One electron on the bare nuclei of C₂H₇NSi (SMILES [SiH3]C1CN1)

The 11 nuclei of C₂H₇NSi are fixed by this idealized Z-matrix, in bohr and degrees:
Si1
C2 Si1 3.55
C3 C2 2.85 Si1 119
N4 C3 2.75 C2 59 Si1 −110
H5 Si1 2.8 C2 109 C3 −90
H6 Si1 2.8 C2 112 C3 30
H7 Si1 2.8 C2 111 C3 150
H8 C2 2.05 Si1 114 H5 55
H9 C3 2.05 C2 121 N4 105
H10 C3 2.05 C2 119 N4 −105
H11 N4 1.95 C2 111 C3 105
One nonrelativistic electron in ℝ³ has H = −½Δ − Σ Zᵢ/rᵢ in atomic units. We enclose the deepest levels of this ion, C₂H₇NSi³⁹⁺.

Bounds are rounded outwards (lower ones down, upper ones up). Percentages come from the printed numbers.

Near a nucleus Z, the other 10 attract by Φ + U₁ + U₂ + …, where the multipole Uₗ has the angular mean square (Mₗrˡ)²/(2l+1), so M₁ is the field. Its 1s level should be near e = −Z²/2 − Φ. Distances are shown rounded, but all sums use them unrounded.
Si1: Φ = 6/3.55 + 6/5.53 + 7/5.49 + 3×1/2.8 + 1/4.77 + 1/5.79 + 1/7.28 + 1/7.05 ≈ 5.784, so e ≈ −103.784. The fields, 0.48 from C2, 0.23 from N4, 0.20 from C3, 0.13 from H5 and 6 more, combine to M₁ = 0.839; M₂ = 0.164 and M₃ = 0.074.

Cutting space into disjoint balls and their exterior, with Neumann conditions, lowers every level. For a nucleus alone in a ball of radius d, the slopes of hydrogen's regular s and p solutions at Zd give floors, in units of Z²: Si (d = 1) has its first two levels above −0.501×196 and −0.127×196; N (d = 0.7) has no level under −0.508×49; C (d = 0.7) has no level under −0.522×36; H (d = 0.6) has no level under −2.557. In N4's ball the others attract by at most Σ Z/(distance − 0.7) ≈ 14/4.79 + 6/2.06 + 6/2.05 + 1/6.96 + 1/5.52 + 1/6.09 + 2×1/3.41 + 1/3.39 + 1/1.25, which rounds up to 11.0. The exterior's potential is harmonic, so it is lowest on some ball's surface. For each ball, here are that attraction, the floors under its first two levels, and the floor under the potential on its surface.
ball | others | first | second | surface
Si1 | 7.8 | −106.0 | −32.7 | −21.8
C2 | 13.4 | −32.2 | – | −22.0
C3 | 11.7 | −30.5 | – | −20.3
N4 | 11.0 | −35.9 | – | −21.0
H8 (the worst H) | 12.4 | −15.0 | – | −14.1
So at most one level lies under ρ = −35.9, set by N4's first level, and the ground energy is at least −106, against −800 for the united atom. The balls tried give no ρ a full hartree above the 1s levels of C and N, so those aren't enclosed.

With that count, Temple's lower bound lies about σ²/(−35.9 − e) under the energy of a trial function with variance σ². A plain 1s has σ² ≈ M₁²/Z² + 9M₂²/2Z⁴ + 45M₃²/Z⁶. The factor 1 + Σ Uₗ(1/(lZ²) + r/((l+1)Z)), over l ≤ L, cancels those multipoles and gains about 9M₁²/4Z⁴ + 15M₂²/2Z⁶ + 525M₃²/8Z⁸.
Si1: σ² ≈ 0.839²/196 + 0.164²/8537 + 0.074²/167323 ≈ 0.0036, and with every remainder bounded it is at most 0.0036, costing 0.0036/67.9 = 5.3×10⁻⁵. Polarizing gains 4.1×10⁻⁵ + 2.7×10⁻⁸ + 2.4×10⁻¹⁰, and leaves σ² ≤ 3.5×10⁻⁶, 4.7×10⁻⁸, 1.3×10⁻⁸ for L = 1, 2, 3.

Temple's and Ritz's bounds take 0.1 s of interval arithmetic. The table has the level's enclosure without polarization, its widths before rounding as L grows, and the best enclosure.
level | near | L=0 | widths at L=1, 2, 3 | best | width/Φ
1 | Si1 | [−103.783882, −103.783828] | 5×10⁻⁸, 7×10⁻¹⁰, 2×10⁻¹⁰ | [−103.783870045, −103.783870044] | 2×10⁻⁸%

To more digits Si1's e is in [−103.7838289, −103.7838288], so level 1 lies between 4.11×10⁻⁵ and 4.13×10⁻⁵ below it. The balls' −106 was 2.1% too low.